Bounding H² instead of H: the transverse-field Ising model on an open chain of four sites

Each site has a spin ½ with Pauli matrices X, Y, Z, and a string is a product of these. Enclose the lowest eigenvalue E₀ of
  (a) H = Z₁Z₂ + Z₂Z₃ + Z₃Z₄ − X₁ − X₂ − X₃ − X₄
  (b) H = −2Z₁Z₂ − 4Z₂Z₃ − 2Z₃Z₄ − X₁ − 3X₂ − 3X₃ − X₄

Bounds are rounded outwards (lower ones down, upper ones up). Percentages come from the rounded numbers as printed.

(a) A sum Σ aP of mutually anticommuting strings squares to Σ a², so it is at least −√(Σ a²). Splitting the terms into such groups,
  −X₂ + Z₁Z₂ ≥ −√(1 + 1) = −√2
  −X₃ + Z₂Z₃ ≥ −√(1 + 1) = −√2
  −X₄ + Z₃Z₄ ≥ −√(1 + 1) = −√2
  −X₁ ≥ −1
and E₀ ≥ −1 − 3√2 ≥ −5.2427.

In H², only commuting pairs leave cross terms:
  2(Z₁Z₂)(Z₂Z₃) = 2Z₁Z₃
  2(Z₁Z₂)(Z₃Z₄) = 2Z₁Z₂Z₃Z₄
  2(Z₁Z₂)(−X₃) = −2Z₁Z₂X₃
  2(Z₁Z₂)(−X₄) = −2Z₁Z₂X₄
  2(Z₂Z₃)(Z₃Z₄) = 2Z₂Z₄
  2(Z₂Z₃)(−X₁) = −2X₁Z₂Z₃
  2(Z₂Z₃)(−X₄) = −2Z₂Z₃X₄
  2(Z₃Z₄)(−X₁) = −2X₁Z₃Z₄
  2(Z₃Z₄)(−X₂) = −2X₂Z₃Z₄
  2(−X₁)(−X₂) = 2X₁X₂
  2(−X₁)(−X₃) = 2X₁X₃
  2(−X₁)(−X₄) = 2X₁X₄
  2(−X₂)(−X₃) = 2X₂X₃
  2(−X₂)(−X₄) = 2X₂X₄
  2(−X₃)(−X₄) = 2X₃X₄
So H² = 7 + 2Z₁Z₃ + 2Z₁Z₂Z₃Z₄ − 2Z₁Z₂X₃ − 2Z₁Z₂X₄ + 2Z₂Z₄ − 2X₁Z₂Z₃ − 2Z₂Z₃X₄ − 2X₁Z₃Z₄ − 2X₂Z₃Z₄ + 2X₁X₂ + 2X₁X₃ + 2X₁X₄ + 2X₂X₃ + 2X₂X₄ + 2X₃X₄.

Grouping again,
  2X₂X₃ − 2Z₁Z₂X₄ + 2Z₂Z₄ ≤ √(4 + 4 + 4) = 2√3
  −2Z₁Z₂X₃ + 2X₂X₄ − 2Z₂Z₃X₄ ≤ √(4 + 4 + 4) = 2√3
  2Z₁Z₃ + 2X₁X₄ − 2X₁Z₃Z₄ ≤ √(4 + 4 + 4) = 2√3
  −2X₁Z₂Z₃ − 2X₂Z₃Z₄ + 2Z₁Z₂Z₃Z₄ ≤ √(4 + 4 + 4) = 2√3
  2X₁X₂ + 2X₁X₃ + 2X₃X₄ ≤ 6 (term by term)
Thus H² ≤ 13 + 8√3 and E₀ ≥ −5.1824.

For an upper bound, start from the state with X₁ = X₂ = X₃ = X₄ = 1. With c = cos θ and s = sin θ, U = exp(iθG/2) has U†PU = cP + i·sPG if P anticommutes with G. Apply U in turn for
  G = Y₃Z₄, c₁ = 15/17, s₁ = −8/17
  G = Y₂Z₃, c₂ = 15/17, s₂ = −8/17
  G = Y₁Z₂, c₃ = 15/17, s₃ = −8/17
Only products of the fixed strings have nonzero means in the starting state, so ⟨Z₁Z₂⟩ = s₃ = −8/17, ⟨Z₂Z₃⟩ = s₂ = −8/17, ⟨Z₃Z₄⟩ = s₁ = −8/17, ⟨X₁⟩ = c₃ = 15/17, ⟨X₂⟩ = c₂c₃ = 225/289, ⟨X₃⟩ = c₁c₂ = 225/289, ⟨X₄⟩ = c₁ = 15/17. This gives ⟨H⟩ = −8/17 − 8/17 − 8/17 − 15/17 − 225/289 − 225/289 − 15/17 = −1368/289 ≤ −4.7335.

Hence −5.1824 ≤ E₀ ≤ −4.7335, a gap of 9.5% of the trial energy's depth below the spectrum's mean (at 0). Numerically (uncertified) E₀ ≈ −4.7588, so the lower bound has 94% of the slack.

(b) Grouping the terms,
  −3X₂ − 2Z₁Z₂ ≥ −√(9 + 4) = −√13
  −3X₃ − 4Z₂Z₃ ≥ −√(9 + 16) = −5
  −X₄ − 2Z₃Z₄ ≥ −√(1 + 4) = −√5
  −X₁ ≥ −1
and E₀ ≥ −6 − √5 − √13 ≥ −11.8417.

The cross terms are
  2(−2Z₁Z₂)(−4Z₂Z₃) = 16Z₁Z₃
  2(−2Z₁Z₂)(−2Z₃Z₄) = 8Z₁Z₂Z₃Z₄
  2(−2Z₁Z₂)(−3X₃) = 12Z₁Z₂X₃
  2(−2Z₁Z₂)(−X₄) = 4Z₁Z₂X₄
  2(−4Z₂Z₃)(−2Z₃Z₄) = 16Z₂Z₄
  2(−4Z₂Z₃)(−X₁) = 8X₁Z₂Z₃
  2(−4Z₂Z₃)(−X₄) = 8Z₂Z₃X₄
  2(−2Z₃Z₄)(−X₁) = 4X₁Z₃Z₄
  2(−2Z₃Z₄)(−3X₂) = 12X₂Z₃Z₄
  2(−X₁)(−3X₂) = 6X₁X₂
  2(−X₁)(−3X₃) = 6X₁X₃
  2(−X₁)(−X₄) = 2X₁X₄
  2(−3X₂)(−3X₃) = 18X₂X₃
  2(−3X₂)(−X₄) = 6X₂X₄
  2(−3X₃)(−X₄) = 6X₃X₄
So H² = 44 + 16Z₁Z₃ + 8Z₁Z₂Z₃Z₄ + 12Z₁Z₂X₃ + 4Z₁Z₂X₄ + 16Z₂Z₄ + 8X₁Z₂Z₃ + 8Z₂Z₃X₄ + 4X₁Z₃Z₄ + 12X₂Z₃Z₄ + 6X₁X₂ + 6X₁X₃ + 2X₁X₄ + 18X₂X₃ + 6X₂X₄ + 6X₃X₄.

Grouping again,
  6X₁X₃ + 4X₁Z₃Z₄ ≤ √(36 + 16) = 2√13
  18X₂X₃ + 12Z₁Z₂X₃ + 16Z₁Z₃ ≤ √(324 + 144 + 256) = 2√181
  8X₁Z₂Z₃ + 12X₂Z₃Z₄ + 8Z₁Z₂Z₃Z₄ ≤ √(64 + 144 + 64) = 4√17
  6X₂X₄ + 4Z₁Z₂X₄ ≤ √(36 + 16) = 2√13
  6X₃X₄ + 8Z₂Z₃X₄ + 16Z₂Z₄ ≤ √(36 + 64 + 256) = 2√89
  6X₁X₂ + 2X₁X₄ ≤ 8 (term by term)
Thus H² ≤ 52 + 4√13 + 4√17 + 2√89 + 2√181 and E₀ ≥ −11.3442.

For an upper bound, start from the state with X₁ = X₂ = X₃ = X₄ = 1. Apply U in turn for
  G = Z₂Y₃, c₁ = 4/5, s₁ = 3/5
  G = Z₃Y₄, c₂ = 15/17, s₂ = 8/17
  G = Y₁Z₂, c₃ = 15/17, s₃ = 8/17
Then ⟨Z₁Z₂⟩ = s₃ = 8/17, ⟨Z₂Z₃⟩ = s₁ = 3/5, ⟨Z₃Z₄⟩ = s₂ = 8/17, ⟨X₁⟩ = c₃ = 15/17, ⟨X₂⟩ = c₁c₃ = 12/17, ⟨X₃⟩ = c₁c₂ = 12/17, ⟨X₄⟩ = c₂ = 15/17. This gives ⟨H⟩ = −2·(8/17) − 4·(3/5) − 2·(8/17) − 15/17 − 3·(12/17) − 3·(12/17) − 15/17 = −874/85 ≤ −10.2823.

Hence −11.3442 ≤ E₀ ≤ −10.2823, a gap of 10% of the trial energy's depth below the spectrum's mean (at 0). Numerically E₀ ≈ −10.5012, so the lower bound has 79% of the slack.